The Ising ferromagnet in a field on the triangular lattice, from its Lee–Yang zeros

The infinite triangular lattice has a site at each integer (r₁,r₂). Bonds join sites that differ by (1,0), (0,1) or (1,−1). Relative to all spins up, each bond of unlike spins has weight u = e^(−2βJ) = 3/4, and each down spin z = e^(−2βh) = 1/3. Bound p = lim (ln Z)/N per site.

Bounds are rounded outwards (lower ones down, upper ones up), and the table's gaps come from the printed numbers.

By Lee and Yang all zeros lie at z = e^(iθ), so p is the mean of g(x) = ½ ln(4/9 + (1/3)x) over x = 2 − 2cos θ in [0, 4], and g's derivatives alternate in sign. The cluster expansion p = Σ bₖzᵏ gives cₖ = ⟨cos kθ⟩ = −k bₖ, and then ⟨x⟩ = 2 − 2c₁, ⟨x²⟩ = 6 − 8c₁ + 2c₂, and so on.

A cell has one site of coordination 6, three bonds, two triangles and three four-rings. Expanding the density of down spins on Weitz's tree of self-avoiding walks gives:
b₁ = u⁶, so c₁ = −729/4096
b₂ = 3u¹⁰ − (7/2)u¹², so c₂ ≈ −0.1161
b₃ = 2u¹² + 9u¹⁴ − 30u¹⁶ + (58/3)u¹⁸, so c₃ ≈ −0.09610
b₄ = 3u¹⁴ + 12u¹⁶ + 5u¹⁸ − (357/2)u²⁰ + 288u²² − (519/4)u²⁴, so c₄ ≈ −0.07759
b₅ = 6u¹⁶ + 21u¹⁸ + 18u²⁰ − 177u²² − 680u²⁴ + 2637u²⁶ − 2796u²⁸ + (4856/5)u³⁰, so c₅ ≈ −0.05840
b₆ = 14u¹⁸ + 42u²⁰ + 33u²² − 278u²⁴ − 1320u²⁶ − (273/2)u²⁸ + 16807u³⁰ − 34920u³² + 27555u³⁴ − (23390/3)u³⁶, so c₆ ≈ −0.03895
The next cₖ are about −0.0206, −0.00398.

For k = 0, 1, …, the moments mₖ = ⟨xᵏ⟩ begin 1, 4825/2048, then about 7.19153, 24.1378, 84.8117, 306.089. The means of (4 − x)xᵏ begin 3367/2048, then about 2.23229, 4.62835, 11.7394, 33.1576. These means, and the rules and series below, use the unrounded cₖ.

A Gauss, Radau or Lobatto rule replaces the spectrum by a few weighted nodes with the same moments up to order K, fixing none, one or both ends of x's range as nodes. The others are the roots of a polynomial that is orthogonal under the weight which vanishes at those ends. The rule integrates a Hermite interpolant of g, whose remainder has one sign, so rules with a node at 0 give lower bounds and the others upper bounds.
K = 1: Lobatto gives 0.4110 g(0) + 0.5890 g(4) ≈ −0.167 + 0.169, so p ≥ 0.002.
   Gauss gives g(2.356), so p ≤ 0.104.
K = 2: Radau gives 0.22819 g(0) + 0.77181 g(3.0525) ≈ −0.093 + 0.147, so p ≥ 0.054.
   Radau gives 0.6222 g(1.358) + 0.3778 g(4) ≈ −0.034 + 0.109, so p ≤ 0.075.
K = 3: Lobatto gives 0.1418 g(0) + 0.55883 g(2.073) + 0.29933 g(4) ≈ −0.0575 + 0.0355 + 0.0861, so p ≥ 0.0641.
   Gauss, from the roots of x² − 4.3844x + 3.1380, gives 0.4366 g(0.9008) + 0.5634 g(3.484) ≈ −0.0643 + 0.1334, so p ≤ 0.0691.
K = 4: Radau, from the roots of x² − 5.09282x + 5.30035, gives 0.093092 g(0) + 0.432040 g(1.45836) + 0.474868 g(3.63446) ≈ −0.03775 − 0.01555 + 0.11975, so p ≥ 0.0664.
   Radau, from the roots of x² − 3.415087x + 1.821804, gives 0.328574 g(0.661646) + 0.438925 g(2.75344) + 0.23250 g(4) ≈ −0.06703 + 0.06785 + 0.06689, so p ≤ 0.0678.

Gaps are relative to the last row's midpoint, p ≈ 0.0673.
K | p ≥ | p ≤ | gap/p
5 | 0.06705 | 0.06738 | 0.49%
6 | 0.067205 | 0.067294 | 0.13%
7 | 0.067246 | 0.067272 | 0.039%
8 | 0.0672584 | 0.0672652 | 0.010%
These rules and 8 exact moments took 1 s. The cluster expansion begins with about 0.059326 + 0.0064526 + 0.0011864 + 0.00023949 ≈ 0.06720. Over a range of z, K = 8 gives:
z | p ≥ | p ≤
1/10 | 0.018412 | 0.018413
1/4 | 0.048713 | 0.048714
1/3 | 0.067258 | 0.067266
1/2 | 0.10905 | 0.10927
3/4 | 0.1853 | 0.1906
9/10 | 0.232 | 0.254

The magnetization is M = ⟨(8/9)/(4/9 + (1/3)x)⟩. That function's derivatives have the opposite signs, so the K = 8 rules swap sides and give 0.84585 ≤ M ≤ 0.84598. Using only |cₖ| ≤ 1 beyond order 8 would leave a gap of 1.6×10⁻⁵ in p, 2.4 times the one in the row K = 8.